Order of two Bloch levels at H in a hexagonal lattice with space group P6/mmm

A particle in the infinite continuum has H = −∇² + V, with

V = −0.4 C₁
C₁ = [cos x + cos y + cos(x − y)] cos z

The coordinates are the phases bᵢ·r of the cell's reciprocal basis, so ∇² = ∂x² + ∂x∂y + ∂y² + 0.5∂z², with energies in units of ħ²b₁²/2m. Reciprocal vectors G = (h, j, l) have integer entries, and |G|² = h² + hj + j² + 0.5l².

At Bloch vectors ±k, with k = (1/3, 1/3, 1/2), sector A is even under (x, y, z) → (−x, −x + y, z), (−y, −x, z) and (x, y, −z). Sector B is odd under (−x, −x + y, z), (x, y, −z) and (x, x − y, z). Bound their lowest levels, E_A and E_B, and Δ = E_B − E_A.

Bounds are rounded outwards (lower ones down, upper ones up). Percentages and bounds on Δ come from the printed numbers.

Term by term, V ≥ v = −(0.4×3) = −1.2.

Sector A has symmetrized waves of kinetic energy 11/24, 35/24, 35/24, …, of which eight are needed.

function | kinetic energy t | mean square
f₁ = [cos(2x/3 − y/3) + cos(x/3 − 2y/3) + cos(x/3 + y/3)] cos(z/2) | 11/24 | 3/4
f₂ = [cos(4x/3 − 2y/3) + cos(2x/3 − 4y/3) + cos(2x/3 + 2y/3)] cos(z/2) | 35/24 | 3/4
f₃ = [cos(2x/3 − y/3) + cos(x/3 − 2y/3) + cos(x/3 + y/3)] cos(3z/2) | 35/24 | 3/4
f₄ = [cos(5x/3 − 4y/3) + cos(5x/3 − y/3) + cos(4x/3 − 5y/3) + cos(4x/3 + y/3) + cos(x/3 − 5y/3) + cos(x/3 + 4y/3)] cos(z/2) | 59/24 | 3/2
f₅ = [cos(4x/3 − 2y/3) + cos(2x/3 − 4y/3) + cos(2x/3 + 2y/3)] cos(3z/2) | 59/24 | 3/4
f₆ = [cos(5x/3 − 4y/3) + cos(5x/3 − y/3) + cos(4x/3 − 5y/3) + cos(4x/3 + y/3) + cos(x/3 − 5y/3) + cos(x/3 + 4y/3)] cos(3z/2) | 83/24 | 3/2
f₇ = [cos(7x/3 − 5y/3) + cos(7x/3 − 2y/3) + cos(5x/3 − 7y/3) + cos(5x/3 + 2y/3) + cos(2x/3 − 7y/3) + cos(2x/3 + 5y/3)] cos(z/2) | 107/24 | 3/2
f₈ = [cos(7x/3 − 5y/3) + cos(7x/3 − 2y/3) + cos(5x/3 − 7y/3) + cos(5x/3 + 2y/3) + cos(2x/3 − 7y/3) + cos(2x/3 + 5y/3)] cos(3z/2) | 131/24 | 3/2

C₁f₁ = (1/2) f₁ + (1/2) f₂ + (1/2) f₃ + (1/4) f₄ + (1/2) f₅ + (1/4) f₆
Vf₁ = −0.2 f₁ − 0.2 f₂ − 0.2 f₃ − 0.1 f₄ − 0.2 f₅ − 0.1 f₆
C₁f₂ = (1/2) f₁ + (1/2) f₃ + (1/4) f₄ + (1/4) f₆ + (1/4) f₇ + (1/4) f₈
Vf₂ = −0.2 f₁ − 0.2 f₃ − 0.1 f₄ − 0.1 f₆ − 0.1 f₇ − 0.1 f₈

So f₁ has energy θ = 11/24 − 0.2 = 31/120, and squared couplings (after normalization) w₂ = 0.2² = 0.04, w₃ = 0.2² = 0.04, w₄ = 0.1²×2 = 0.02, w₅ = 0.2² = 0.04 and w₆ = 0.1²×2 = 0.02. Orthogonal to f₁ and f₂, H ≥ t + v ≥ 35/24 − 1.2 = 31/120. So E = −0.034 is a lower bound if the Schur complement of H − E on f₁ and f₂ is nonnegative. Each other function lowers that by at most the product of its couplings over t + v − E, which leaves 3/4 × [[a, b], [b, c]], with
a = 877/3000 − 0.04/(877/3000) − 0.06/(3877/3000) − 0.02/(6877/3000) ≥ 0.1003
c = 4477/3000 − 0.04/(877/3000) − 0.02/(3877/3000) − 0.02/(6877/3000) − 0.02/(9877/3000) − 0.02/(12877/3000) ≥ 1.3205
|b| = |−0.2 − 0.04/(877/3000) − 0.02/(3877/3000) − 0.02/(6877/3000)| ≤ 0.3611
As a > 0 and ac ≥ b², E_A ≥ −0.034. From above, f₁ + u f₂ has energy (31/120 − 0.4 u + (35/24) u²)/(1 + u²), and u = 0.16 gives E_A ≤ 0.226.

Sector B starts at t = 11/24, 35/24, 35/24, …, of which 14 are needed.

function | t | mean square
g₁ = cos(2x/3 − y/3) sin(z/2) − cos(x/3 + y/3) sin(z/2) | 11/24 | 1/2
g₂ = cos(4x/3 − 2y/3) sin(z/2) − cos(2x/3 + 2y/3) sin(z/2) | 35/24 | 1/2
g₃ = cos(2x/3 − y/3) sin(3z/2) − cos(x/3 + y/3) sin(3z/2) | 35/24 | 1/2
g₄ = cos(5x/3 − y/3) sin(z/2) − cos(4x/3 + y/3) sin(z/2) | 59/24 | 1/2
g₅ = cos(5x/3 − 4y/3) sin(z/2) − cos(x/3 + 4y/3) sin(z/2) | 59/24 | 1/2
g₆ = cos(4x/3 − 2y/3) sin(3z/2) − cos(2x/3 + 2y/3) sin(3z/2) | 59/24 | 1/2
g₇ = cos(4x/3 − 5y/3) sin(z/2) − cos(x/3 − 5y/3) sin(z/2) | 59/24 | 1/2
g₈ = cos(5x/3 − y/3) sin(3z/2) − cos(4x/3 + y/3) sin(3z/2) | 83/24 | 1/2
g₉ = cos(5x/3 − 4y/3) sin(3z/2) − cos(x/3 + 4y/3) sin(3z/2) | 83/24 | 1/2
g₁₀ = cos(4x/3 − 5y/3) sin(3z/2) − cos(x/3 − 5y/3) sin(3z/2) | 83/24 | 1/2
g₁₁ = cos(7x/3 − 2y/3) sin(z/2) − cos(5x/3 + 2y/3) sin(z/2) | 107/24 | 1/2
g₁₂ = cos(7x/3 − 5y/3) sin(z/2) − cos(2x/3 + 5y/3) sin(z/2) | 107/24 | 1/2
g₁₃ = cos(7x/3 − 2y/3) sin(3z/2) − cos(5x/3 + 2y/3) sin(3z/2) | 131/24 | 1/2
g₁₄ = cos(7x/3 − 5y/3) sin(3z/2) − cos(2x/3 + 5y/3) sin(3z/2) | 131/24 | 1/2

C₁g₁ = (1/4) g₁ + (1/4) g₂ − (1/4) g₃ − (1/4) g₄ − (1/4) g₅ − (1/4) g₆ + (1/4) g₈ + (1/4) g₉
Vg₁ = −0.1 g₁ − 0.1 g₂ + 0.1 g₃ + 0.1 g₄ + 0.1 g₅ + 0.1 g₆ − 0.1 g₈ − 0.1 g₉
C₁g₂ = (1/4) g₁ − (1/4) g₃ + (1/4) g₄ − (1/4) g₇ − (1/4) g₈ + (1/4) g₁₀ − (1/4) g₁₁ − (1/4) g₁₂ + (1/4) g₁₃ + (1/4) g₁₄
Vg₂ = −0.1 g₁ + 0.1 g₃ − 0.1 g₄ + 0.1 g₇ + 0.1 g₈ − 0.1 g₁₀ + 0.1 g₁₁ + 0.1 g₁₂ − 0.1 g₁₃ − 0.1 g₁₄

Here θ = 11/24 − 0.1 = 43/120, and w₂ = 0.1² = 0.01, w₃ = 0.1² = 0.01, w₄ = 0.1² = 0.01, w₅ = 0.1² = 0.01, w₆ = 0.1² = 0.01, w₈ = 0.1² = 0.01 and w₉ = 0.1² = 0.01. Keeping g₁ and g₂, with E = 0.171 below 35/24 − 1.2:
a = 281/1500 − 0.01/(131/1500) − 0.03/(1631/1500) − 0.02/(3131/1500) ≥ 0.0356
c = 1931/1500 − 0.01/(131/1500) − 0.02/(1631/1500) − 0.02/(3131/1500) − 0.02/(4631/1500) − 0.02/(6131/1500) ≥ 1.1334
|b| = |−0.1 − 0.01/(131/1500) + 0.01/(1631/1500) + 0.01/(3131/1500)| ≤ 0.2006
As a > 0 and ac ≥ b², E_B ≥ 0.171. From above, g₁ + u g₂ has energy (43/120 − 0.2 u + (35/24) u²)/(1 + u²), and u = 0.09 gives E_B ≤ 0.350.

So far −0.055 ≤ Δ ≤ 0.384, which leaves the order open. Now let P project on a sector's n functions of least kinetic energy, listed above or not. Ritz's upper bound ignores the rest. Schur's lower bound keeps the couplings to them, but lowers V to −1.2 among them. Aronszajn's lowers W = V + 1.2 ≥ 0 to WP(PWP)⁻¹PW, and also bounds the second level, which Temple's inequality needs.

sector | n | Ritz (upper) | Schur | Aronszajn | Temple | (upper − best lower)/splitting | time
A | 1 | 0.26 | −0.06 | −0.01 | no bound | 149% | 4 ms
A | 3 | 0.184 | 0.106 | 0.114 | 0.075 | 39% | 4 ms
A | 7 | 0.1396 | 0.1368 | 0.1370 | 0.1312 | 1.4% | 4 ms
A | 18 | 0.137464 | 0.137441 | 0.137441 | 0.137313 | 0.013% | 5 ms
A | 41 | 0.13744372 | 0.13744369 | 0.13744369 | 0.13744347 | 1.7×10⁻⁵% | 7 ms
B | 1 | 0.36 | 0.14 | 0.16 | no bound | 110% | 4 ms
B | 3 | 0.339 | 0.296 | 0.298 | 0.280 | 23% | 4 ms
B | 7 | 0.3247 | 0.3158 | 0.3159 | 0.3071 | 4.8% | 4 ms
B | 22 | 0.319076 | 0.319014 | 0.319015 | 0.318750 | 0.034% | 5 ms
B | 56 | 0.31902637 | 0.31902626 | 0.31902627 | 0.31902535 | 5.5×10⁻⁵% | 10 ms

Hence 0.18158255 ≤ Δ ≤ 0.18158268, and A is lower. Among all the levels at this k (uncertified), E_A is band 1 and E_B is shared by bands 2 and 3.

First-order perturbation theory gives Δ = 0.1. Second order gives 31/120 − 0.08/1 − 0.06/2 − 0.02/3 ≈ 0.1417 for A, which is provably too high, by about 2.3% of |Δ|. For B it gives 43/120 − 0.02/1 − 0.03/2 − 0.02/3 ≈ 0.3167, which is provably too low, by about 1.3% of |Δ|.

Against E_A ≈ 0.137444, at n = 7 the Ritz value, 0.139546, is 0.002102 too high and the Schur bound, 0.136875, is 0.000569 too low. The omitted part of the state has mean kinetic energy 4.9 and mean potential −0.3 (uncertified), where the bound assumes −1.2. Giving every omitted function the least of their kinetic energies, 107/24, makes the Schur bound 0.136436, which multiplies its error by 1.8.